Heat-bath dynamics of the 5-state Potts chain

Each site of an infinite chain has one of the colours a, b, c, d, e. A configuration's weight has a factor 1/2 for each pair of equal neighbours and 2 for each a. At rate 1 each site is redrawn given all the others. Bound the generator's gap Δ in equilibrium.

All bounds are rounded outwards (lower ones down, upper ones up). The percentage width comes from the printed bounds, as does the percentage after “at least”, which is rounded down.

Minus the generator is H = Σhᵢ, with projectors hᵢ = 1 − (conditional average over site i). In each context, with a dot for that site, the odds of a:b:c:d:e are
1:2:2:2:2 in a·a
2:1:2:2:2 in a·b b·a
2:2:1:2:2 in a·c c·a
2:2:2:1:2 in a·d d·a
2:2:2:2:1 in a·e e·a
8:1:4:4:4 in b·b
4:1:1:2:2 in b·c c·b
4:1:2:1:2 in b·d d·b
4:1:2:2:1 in b·e e·b
8:4:1:4:4 in c·c
4:2:1:1:2 in c·d d·c
4:2:1:2:1 in c·e e·c
8:4:4:1:4 in d·d
4:2:2:1:1 in d·e e·d
8:4:4:4:1 in e·e

Path coupling gives Δ ≥ κ if a one-site difference between two copies always heals faster, by κ, than it spreads. The difference heals at rate 1, and spreads at the total variation by which it shifts a neighbour's law. When the site beyond is a, b, c, d, e, that is:
difference | either side | worst total
a/b | 1/9, 10/63, 8/45, 8/45, 8/45 | 16/45
a/c | 1/9, 8/45, 10/63, 8/45, 8/45 | 16/45
a/d | 1/9, 8/45, 8/45, 10/63, 8/45 | 16/45
a/e | 1/9, 8/45, 8/45, 8/45, 10/63 | 16/45
b/c | 1/9, 19/210, 19/210, 1/10, 1/10 | 2/9
b/d | 1/9, 19/210, 1/10, 19/210, 1/10 | 2/9
b/e | 1/9, 19/210, 1/10, 1/10, 19/210 | 2/9
c/d | 1/9, 1/10, 19/210, 19/210, 1/10 | 2/9
c/e | 1/9, 1/10, 19/210, 1/10, 19/210 | 2/9
d/e | 1/9, 1/10, 1/10, 19/210, 19/210 | 2/9
So κ = 1 − 16/45 = 29/45.

H² is H plus anticommutators, and only nearby ones can be negative. They obey {hᵢ,hⱼ} ≥ −c(hᵢ + hⱼ), with c the largest canonical correlation below 1 between the two sites, given the rest. The leading cases, one for each nonzero value:
context | joint weights | c²
a··a | [[1,2,2,2,2], [2,1,2,2,2], [2,2,1,2,2], [2,2,2,1,2], [2,2,2,2,1]] | 1/81
a··b | [[4,2,4,4,4], [8,1,4,4,4], [8,2,2,4,4], [8,2,4,2,4], [8,2,4,4,2]] | (90x − 1)²(17010x² − 435x + 2) = 0, x = 0.0196
b··b | [[16,8,16,16,16], [8,1,4,4,4], [16,4,4,8,8], [16,4,8,4,8], [16,4,8,8,4]] | (100x − 1)²(396900x² − 13465x + 36) = 0, x = 0.0310
b··c | [[8,8,4,8,8], [4,1,1,2,2], [8,4,1,4,4], [8,4,2,2,4], [8,4,2,4,2]] | 0.0302
So c ≤ 0.177: H² ≥ (1 − 2c)H gives Δ ≥ 0.646.

The transfer matrix on a, b, c, d, e is [[2,2,2,2,2], [4,1,2,2,2], [4,2,1,2,2], [4,2,2,1,2], [4,2,2,2,1]]/2. From (2x + 1)³(2x² − 9x − 9) = 0 its top eigenvalue is (9 + 3√17)/4, with left vector (1, 0.5428, 0.5428, 0.5428, 0.5428) and right (1, 1.086, 1.086, 1.086, 1.086). Unrounded, these give P(a) = 0.298, P(b) = 0.176, P(c) = 0.176, P(d) = 0.176, P(e) = 0.176, which add up to 1 before rounding.

Upper bounds. A test function Σₓe^(ikx)uₓ gives Δ ≤ f/S, its Dirichlet form over its variance, per site. Below, [w] is 1 where the string w occurs and 0 elsewhere. S is the Fourier sum of the covariances at all distances, and both come from unrounded values. The best few distinct bounds from each length of string, with k the best multiple of π/2 or π/3 for each u:
u | mean | covariance at distance 0, 1, … | k | S | f | Δ ≤
[a] | 0.298 | 0.209, −0.0330, 0.00520 | π | 0.2874 | 0.1988 | 0.692
[b] | 0.176 | 0.145, −0.0144, 0.00148 | π | 0.1768 | 0.1417 | 0.802
[a] − [b] | 0.122 | 0.458, −0.0638, 0.00928 | π | 0.608 | 0.440 | 0.724
[b] − [c] | 0 | 0.351, −0.0329, 0.00308 | π | 0.424 | 0.345 | 0.814
[ab] | 0.0605 | 0.0569, −0.00366, 0.000578 | π | 0.0656 | 0.0888 | 1.36
[bc] | 0.0329 | 0.0318, −0.00108, 0.0000717 | π | 0.0341 | 0.0534 | 1.57
Optimizing u on 2, 3, 4 sites (20, 100, 500 parameters, 1 s) gives Δ ≤ 0.692, 0.692, 0.692 at k = π.

Lower bounds. Let εₘ be the least nonzero level of m consecutive terms with the worst fixed boundary. Terms more than 1 apart commute, so their products are ≥ 0, and ‖h‖ ≤ 1. Squaring the block and adding its translates, as Knabe did, then gives Δ ≥ (mεₘ − 1)/(m − 1). Gosset and Mozgunov's weights j(m + 1 − j) on the terms give (25/18)(ε₃ − 3/10) at m = 3. A semidefinite program also finds a γ for which H² − γH splits into positive m-term pieces and positive distant products, so Δ ≥ γ.
m | largest matrix | εₘ ≥ | that boundary | Knabe | Gosset–Mozgunov | unknowns in the program | γ | seconds
2 | 25 | 0.8239 | b…b | 0.6478 | 0.6478 | 250 | 0.680 | 0.2
3 | 125 | 0.7698 | b…b | 0.6547 | 0.6525 | – | not run | 0.1

So 0.680 ≤ Δ ≤ 0.692, a width of 1.7% of the upper bound. The level ε₃ exceeds Δ by at least 11%.